Weighted clusters for the spin-1/2 Heisenberg model on a bond-depleted kagome lattice, J = (1, −1)

Spins 1/2 sit on an infinite kagome lattice with 1/3 of its bonds removed. Its 2D cell has nine sites (A1 to A6, B1 to B3), and A5(−1,1) is A5 shifted by (−1,1) cells. Each cell's twelve bonds form two symmetry classes:
class 1, J₁ = 1: A1–B1, A2–B2, A3–B1, A4–B3, A5–B3, A6–B2 (making three-site paths)
class 2, J₂ = −1: A1–A2, A1–A5(−1,1), A2–A4(0,1), A3–A4, A3–A6(−1,0), A5–A6 (making hexagons)
H = Σ J Sᵢ·Sⱼ counts each bond once, with ħ = 1. Bound the ground-state energy per site, e.

Bounds are rounded outwards (lower ones down, upper ones up). Unless stated otherwise, gaps and percentages come from the printed numbers.

Let c₁, c₂ be the means of ⟨S·S⟩ over each class. Then e = (2/3)c₁ − (2/3)c₂. Adding angular momenta shows −c₂ ≥ −1/4 on a bond and 2c₁ ≥ −1 on a two-arm star (B1, A1, A3). Multiplying by 2/3 and 1/3 and summing gives e ≥ −0.5000.

Any state bounds e from above. These repeat a unit along the given cell vectors, perhaps with commuting or disjoint gates on top, so that interval arithmetic can evaluate them on the infinite lattice.
optimized unit | repeated by | e ≤
nine unentangled spins | (1,0) (0,1) | −0.3333
nine spins with 12 commuting gates exp(−iθSᶻSᶻ), one a bond, in local axes | (1,0) (0,1) | −0.4248
one 15-site and one 12-site cluster | (1,0) (1,−3) | −0.4361
one 9-site cluster joined by three 3-site gates | (1,0) (0,1) | −0.4405

For Anderson's cluster bound, spread one cell's total couplings, 6 for c₁ and −6 for c₂, over the matching terms in a cluster, to make an operator W. Averaged over its symmetry copies, ⟨W⟩ = 9e in the ground state, so e ≥ λ/9 for its lowest eigenvalue λ. The weights can be tuned, and other terms added with weights that cancel over equivalent places, since neither changes that average. These are five of 46 clusters tried with tuned weights, each the best trade-off of bound and simplicity in its size range, except V, picked as a weaker contrast:
I, B1 with its two neighbours and two further sites: B1, A1, A3, A4, A5(−1,1)
II, B1 with its two neighbours and four further sites: B1, A1, A3, A4, A5(−1,1), A2, A6(−1,0)
III, a 9-site ring: A1, A2, B2, A6, A5, B3, A4, A3, B1
IV, a 9-site ring with three of its six neighbours: A1, A2, B2, A6, A5, B3, A4, A3, B1, A2(0,−1), A3(1,0), A5(−1,1)
V, a class-2 hexagon with its six neighbours: A1, A2, A4(0,1), A3(0,1), A6(−1,1), A5(−1,1), B1, B2, B1(0,1), B3(0,1), B2(−1,1), B3(−1,1)

The table has certified lower bounds on e, with the number of free weights in brackets. The gap is from a row's best bound to the best trial state's energy, relative to that energy's magnitude, 0.4405.
cluster | sites | bonds by class | equal weights | tuned weights | added pair terms | added four-site terms | gap | seconds
I | 5 | 2+2 | −0.4653 | none free | none free | none free | 5.6% | <0.1
II | 7 | 2+4 | −0.4610 | −0.4610 (1) | none free | none free | 4.7% | <0.1
III | 9 | 6+3 | −0.4528 | −0.4528 (1) | none free | none free | 2.8% | 0.1
IV | 12 | 6+6 | −0.4548 | −0.4509 (2) | −0.4479 (4) | −0.4477 (10) | 1.6% | 0.9
V | 12 | 6+6 | −0.5483 | none free | none free | none free | 24% | 0.2
On IV, tuned weights close 27% of the gap from −0.4548, added pair terms 21% and added four-site terms 1.4%. The 9 sites of III beat the 12 of V by 0.0955.

Number the sites of IV from 1 to 12. Each row's terms share its weight evenly.
for | terms | equal weight | mean in a ground state of that W | tuned weight
c₁ | 1–9, 3–4, 6–7 | 3 | −0.429 | 3.1
c₁ | 2–3, 5–6, 8–9 | 3 | −0.519 | 2.9
c₂ | 1–2, 4–5, 7–8 | −3 | 0.191 | −4.7
c₂ | 1–12, 4–11, 7–10 | −3 | 0.226 | −1.3
Equal weights let c₁ be −0.519 on 2–3 but −0.429 on the equivalent 1–9. Tuning gives these two terms the weights 0.97 and 1.0, and both means become −0.469 in a mixture of the tuned W's lowest states. For total Sᶻ = 1, 2, 3, 4, 5, W's lowest levels are −4.0574, −4.0574, −4.0574, −2.8354, −1.4700, and no other sector goes below the least of them. With these rounded weights, interval Cholesky factorization proves W ≥ −4.0575, so e ≥ −0.4509.

That optimum still tells apart operators that the lattice makes equivalent. Added terms equalize the sets (a) and (b) in turn.
set | added terms | mean just before its turn | weight
(a) | S·S on 1–4, 1–7, 4–7 | 0.185 | −1
(a) | S·S on 2–11, 5–10, 8–12 | 0.206 | 1
(b) | S·S on 1–3, 4–6, 7–9 | −0.197 | −0.6
(b) | S·S on 3–11, 6–10, 9–12 | −0.172 | 0.6
The four earlier weights are now 3.2, 2.8, −4.9, −1.1. With this rounding, W ≥ −4.0312, so e ≥ −0.4480, a gain of 0.0029. With unrounded weights, the two steps bring 69% and 31% of the gain. The table's −0.4479 comes from a separate certificate, with the weights tuned to seven decimals.

The best lower bound is the table's entry for IV with added four-site terms, whose certificate isn't printed. So −0.4477 ≤ e ≤ −0.4405, which is 0.1072 to 0.1144 below the unentangled state's −0.3333. Quantum Monte Carlo on 900 sites at temperature 1/40 gives an uncertified −0.4414 ± 0.0001, 88% of the way from the lower bound to the upper.
uncertified mean | optimum of cluster IV | best trial state | difference × coefficient in e
c₁ | −0.4646 | −0.4679 | −0.0022
c₂ | 0.2069 | 0.1929 | 0.0093
The last column adds up to 0.0071, which differs from cluster IV's gap of 0.0072 owing to rounding.

Retuning cluster IV, without added terms, at other values of J₂ gives these bounds, beside its uncertified means:
J₂ | e ≥ | c₁ | c₂
−1.75 | −0.5596 | −0.45 | 0.23
−1.5 | −0.5224 | −0.45 | 0.22
−1.25 | −0.4861 | −0.46 | 0.21
−0.75 | −0.4170 | −0.48 | 0.20
−0.5 | −0.3851 | −0.49 | 0.18
0 | −0.3334 | −0.50 | −0.02
Used as a trial state at another J₂, the original ground state has energy e + ((2/3)c₂)(J₂ + 1), which can't be below that row's bound. Since e ≤ −0.4405, J₂ = −0.5 gives c₂ ≥ (−0.3851 + 0.4405)/(1/3) ≥ 0.166 and J₂ = −1.75 gives c₂ ≤ (−0.5596 + 0.4405)/(−0.5) ≤ 0.239.